Diffusion coefficient of a two-lane exclusion process

Each site of an infinite chain is a rung, with no particle (0), one in the upper (U) or lower (L) lane, or both (2). Strings of adjacent sites change at these rates:
U0 ⇌ 0U: 2 both ways
UL ⇌ 02: 1/2 both ways
20 ⇌ LU: 1/2 both ways
2L ⇌ L2: 1/8 both ways
L0 ⇌ 0L: 1 both ways
LU ⇌ 02: 1/4 both ways
20 ⇌ UL: 1/4 both ways
2U ⇌ U2: 1/16 both ways
U ⇌ L: 2 forward, 2/3 back
In equilibrium the sites are independent, and 0, U, L, 2 have probabilities 3/8, 1/8, 3/8, 1/8. Particles are conserved, so there is no gap: if nothing else is conserved, hydrodynamics predicts that a wave of small wave number k relaxes at the rate Dk². Bound the Green–Kubo coefficient D.

Bounds are rounded outwards (lower ones down, upper ones up). Percentages come from the printed bounds, and the one after “at least” is rounded down.

The density is 3/4, and the particle number's variance per site is χ = 7/16. By the Varadhan–Spohn formula, Dχ is the infimum of ΣPc(d + δG)². The sum is over the forward moves, of probability P, rate c and particle displacement d, and δG is the change in any weighted count G of local patterns. G = 0 gives Dχ ≤ (3/64)(2) + (3/64)(1/2) + (3/64)(1/2) + (3/64)(1/8) + (9/64) + (3/64)(1/4) + (3/64)(1/4) + (1/64)(1/16) = 319/1024, so D ≤ 319/448.

Upper bounds. Let N count a pattern, with * for any site. Scaling one count optimally removes b²/A, where b = ΣPc·d·δG and A = ΣPc·δG². For G = N(2U) − N(U2), the flux Pc, in units of 1/32768, splits by (d, δG), apart from (0, 0), as (0, −1): 896, (0, 1): 896, (1, −2): 66, (1, −1): 852, (1, 0): 8885, (1, 1): 402, (1, 2): 3. The distinct gains from a pattern of up to 2 sites that contains no 0, alone or less its mirror image:
G | b | A | D ≤
N(UL) | 99/8192 | 433/2048 | 0.7105
N(U2) | 9/1024 | 0.05252 | 0.7087
N(L2) | 45/8192 | 0.06915 | 0.7111
N(LU) − N(UL) | −99/4096 | 0.3056 | 0.7077
N(2U) − N(U2) | −9/512 | 0.1014 | 0.7051
N(2L) − N(L2) | −45/4096 | 0.1370 | 0.7101
Together, N(2U) − N(U2), N(2L) − N(L2) and N(LU) − N(UL) have A = [[3322,−2026,−1240], [−2026,4489,1561], [−1240,1561,10015]]/32768 and b = (−9/512, −45/4096, −99/4096). The weights −A⁻¹b = (0.326, 0.197, 0.0889) remove b·A⁻¹b, and give D ≤ 0.6891.

Lower bounds. Take other reversible rates a, of either sign, on the same moves, such that forward minus backward rates in a window equal h(window less its last site) − h(window less its first). Then ΣPa·δG = 0 for every G, and Cauchy–Schwarz gives Dχ ≥ (ΣPad)²/Σ(Pa²/c).
With each rule padded to 2 sites (an odd extra site goes on the right), take a = 11 for U0→0U, 6 for UL→02, 6 for 20→LU, 1 for 2L→L2, 9 for L0→0L, 4 for LU→02, 4 for 20→UL, −1 for 2U→U2, and otherwise 0. Then h = 11[U] + 9[L] + 10[2], where brackets test a pattern. So Dχ ≥ (11/4)²/(3533/128), and D ≥ 0.6262.

Optimizing over all patterns, or all such rates, within a window:
sites | independent choices of a | D ≥ | D ≤ | seconds
2 | 4 | 0.6270 | 0.6891 | 0.01
3 | 10 | 0.6532 | 0.6861 | 0.07
4 | 51 | 0.6816 | 0.6857 | 2
5 | 192 | 0.6831 | – | 3

So 0.6831 ≤ D ≤ 0.6857, a width of 0.38% of the upper bound. The uncorrelated estimate G = 0 is too high by at least 3.8%. With the same rates at other densities (a on 4 sites, G on 3):
density | bound from G = 0 | D ≥ | D ≤
19/140 | 1.159 | 1.151 | 1.154
7/20 | 1.007 | 0.9883 | 0.9918
5/4 | 0.3862 | 0.3649 | 0.3667
33/20 | 0.2049 | 0.1985 | 0.1989